Bounds on the magnetization of the periodic Anderson model on the sawtooth chain at n = 2

Spin-½ electrons move on an infinite one-dimensional lattice with sites A and B in each cell. Each site i also has a second orbital, labelled i′. Each cell's bonds, with the far end's cell offset in brackets, are of two types:
  α (base): A–A(1), with t = 1
  β (teeth): A–B, B–A(1), with t = 1.5
Coordination numbers are 4 for A, and 2 for B.

  H = −Σ_bonds t T_ij + Σ_sites [U₂ d_i′ + ε′ n_i′ − v T_ii′],

with T_ij = Σ_σ (c†_iσ c_jσ + h.c.), n_i = n_i↑ + n_i↓ and d_i = n_i↑ n_i↓. Here U₂ = 6, ε′ = −1.5 and v = 1.5. There are n = 2 electrons per site, or 4 per cell. Let m be twice the total Sᶻ per site, and e(m) the lowest energy per site at that m. How large can m be in a ground state, with and without a field term −b m?

Bounds are rounded outwards (lower ones down, upper ones up), and the lines' intercepts down; a tiny safety margin can shift even round values. Percentages come from the printed numbers, and the percentage of saturation is rounded up.

Lower bounds come from Anderson's argument. In a symmetry-averaged state equivalent terms have equal means, so one cell of H − μ Σ (n_i + n_i′) − 2bSᶻ has the same mean as any cluster operator h with the same total coefficient for each type of term. That mean is at least the lowest level of h over all particle numbers, or the sum of these if several clusters share h. The coefficients are optimized on the sites A0 B0 (I) and A0 A1 (II), and then on A0 B0 A1, in 0.7 s a point. Sites are named by position, so B1 is site B of cell 1. Upper bounds are from matrix-product states of bond dimension up to 56. The gap between the two is given relative to the energy 0.832 that the lowest trial state gains over uncorrelated sites, filled at random so as to minimize just the on-site terms. These have energy −3.485.

At m = 1/2, with sites numbered from 1 as listed, the coefficients on two sites, at μ = 0.276 and b = 0.083, round to
  h on I = −0.818 T_11′ − 1.5 T_22′ − 3 T_12 + 3.027 d_1′ + 6 d_2′ − 0.811 n_1′ − 1.776 n_2′ − 0.169 n_1 − 0.276 n_2 + 0.15 Sᶻ_1 − 0.119 Sᶻ_1′ − 0.166 Sᶻ_2 − 0.166 Sᶻ_2′.
  h on II = −0.682(T_11′ + T_22′)/2 − T_12 + 2.973(d_1′ + d_2′)/2 − 0.965(n_1′ + n_2′)/2 − 0.107(n_1 + n_2)/2 − 0.316(Sᶻ_1 + Sᶻ_2)/2 − 0.047(Sᶻ_1′ + Sᶻ_2′)/2.
With 0, 1, 2, … electrons the lowest levels are about 0.00, −3.93, −7.69, −9.12, −9.702, −8.16, −5.61, −2.01, 2.96 on I; 0.00, −1.28, −2.42, −2.94, −3.235, −2.65, −1.74, −0.53, 0.83 on II. The proved minima give e ≥ [−9.7023 − 3.2352 + 0.276 × 4 + 0.083]/2 ≥ −5.876.

At m = 5/3, the coefficients on two sites, at μ = 0.06 and b = 4.48, round to
  h on I = −1.5 T_22′ − 3 T_12 + 6 d_2′ − 1.56 n_2′ − 0.06 n_2 − 4.33 Sᶻ_1 − 8.96 Sᶻ_2 − 8.96 Sᶻ_2′.
  h on II = −1.5(T_11′ + T_22′)/2 − T_12 + 6(d_1′ + d_2′)/2 − 1.56(n_1′ + n_2′)/2 − 0.06(n_1 + n_2)/2 − 4.63(Sᶻ_1 + Sᶻ_2)/2 − 8.96(Sᶻ_1′ + Sᶻ_2′)/2.
The levels are about 0.00, −7.62, −12.742, −12.745, −12.745, −12.745, −12.741, −6.74, 2.76 on I; 0.00, −3.46, −6.67, −8.414, −8.417, −8.414, −6.51, −1.92, 2.76 on II. The proved minima give e ≥ [−12.7451 − 8.4166 + 0.06 × 4 + 4.48 × 10/3]/2 ≥ −2.995. A separate certificate, not shown, has less rounded coefficients, and its own minima over all particle numbers give −2.994.

The table's other lower bounds, including all those on 3 sites, come from separate certificates that are not shown. Unless stated otherwise, what follows uses the better lower bound in each row. Full polarization is m = 2. Each certificate holds at every m, as a line of slope b below e(m).
m | lower bound, 2 sites | lower bound, 3 sites | upper bound | gap | the better bound's line
0 | −5.915 | −4.582 | −4.317 | 32% | −4.582
1/2 | −5.876 | −4.448 | −4.187 | 31% | −4.603 + 0.31m
1 | −5.832 | −4.156 | −4.064 | 11% | −5.019 + 0.863m
4/3 | −4.487 | −3.825 | −3.484 | 41% | −6.609 + 2.088m
3/2 | −3.740 | −3.281 | −3.098 | 22% | −8.623 + 3.561m
5/3 | −2.994 | −2.688 | −2.628 | 7.2% | −8.623 + 3.561m
The fully polarized state is a single product state, with e(2) = −1.5 exactly.

Without a field, no line may lie above a trial energy at the ground state's m. Here the state with m = 0 reaches −4.317, so m ≤ (−4.317 + 5.019)/0.863 ≤ 0.82. That is 41% of saturation at most. By convexity and spin reversal e(0) is the minimum, so full polarization costs at least −1.500 + 4.317 = 2.817 and at most −1.500 + 4.582 = 3.082 per site. To beat the state with m = 5/3, saturation needs b ≥ (−1.500 + 2.628)/(1/3) ≥ 3.384.

In a field, m minimizes e − bm. A line a + sm and a trial value Φ of e − bm then require a + (s − b)m ≤ Φ.
  At b = 0.7 the state with m = 1 reaches −4.764, so m ≥ (−4.764 + 4.603)/(0.31 − 0.7) ≥ 0.41 and m ≤ (−4.764 + 6.609)/(2.088 − 0.7) ≤ 1.33.
  At b = 1.4 the state with m = 1 reaches −5.464, so m ≥ (−5.464 + 5.019)/(0.863 − 1.4) ≥ 0.82 and m ≤ (−5.464 + 8.623)/(3.561 − 1.4) ≤ 1.47.
  At b = 2.1 the state with m = 4/3 reaches −6.284, so m ≥ (−6.284 + 5.019)/(0.863 − 2.1) ≥ 1.02 and m ≤ (−6.284 + 8.623)/(3.561 − 2.1) ≤ 1.61.
  At b = 2.8 the state with m = 3/2 reaches −7.298, so m ≥ (−7.298 + 5.019)/(0.863 − 2.8) ≥ 1.17 and m ≤ (−7.298 + 8.623)/(3.561 − 2.8) ≤ 1.75.

Convexity also brackets the field that holds a given m between chords (lower limits under 0.01 are left out):
  m = 1/2: b ≤ (−4.064 + 4.448)/0.5 ≤ 0.77
  m = 1: b ≥ (−4.156 + 4.317) ≥ 0.16 and b ≤ (−3.484 + 4.156)/(1/3) ≤ 2.02
  m = 4/3: b ≥ (−3.825 + 4.064)/(1/3) ≥ 0.71 and b ≤ (−1.500 + 3.825)/(2/3) ≤ 3.49
  m = 3/2: b ≥ (−3.281 + 4.064)/0.5 ≥ 1.56 and b ≤ (−1.500 + 3.281)/0.5 ≤ 3.57
  m = 5/3: b ≥ (−2.688 + 3.098)/(1/6) ≥ 2.46 and b ≤ (−1.500 + 2.688)/(1/3) ≤ 3.57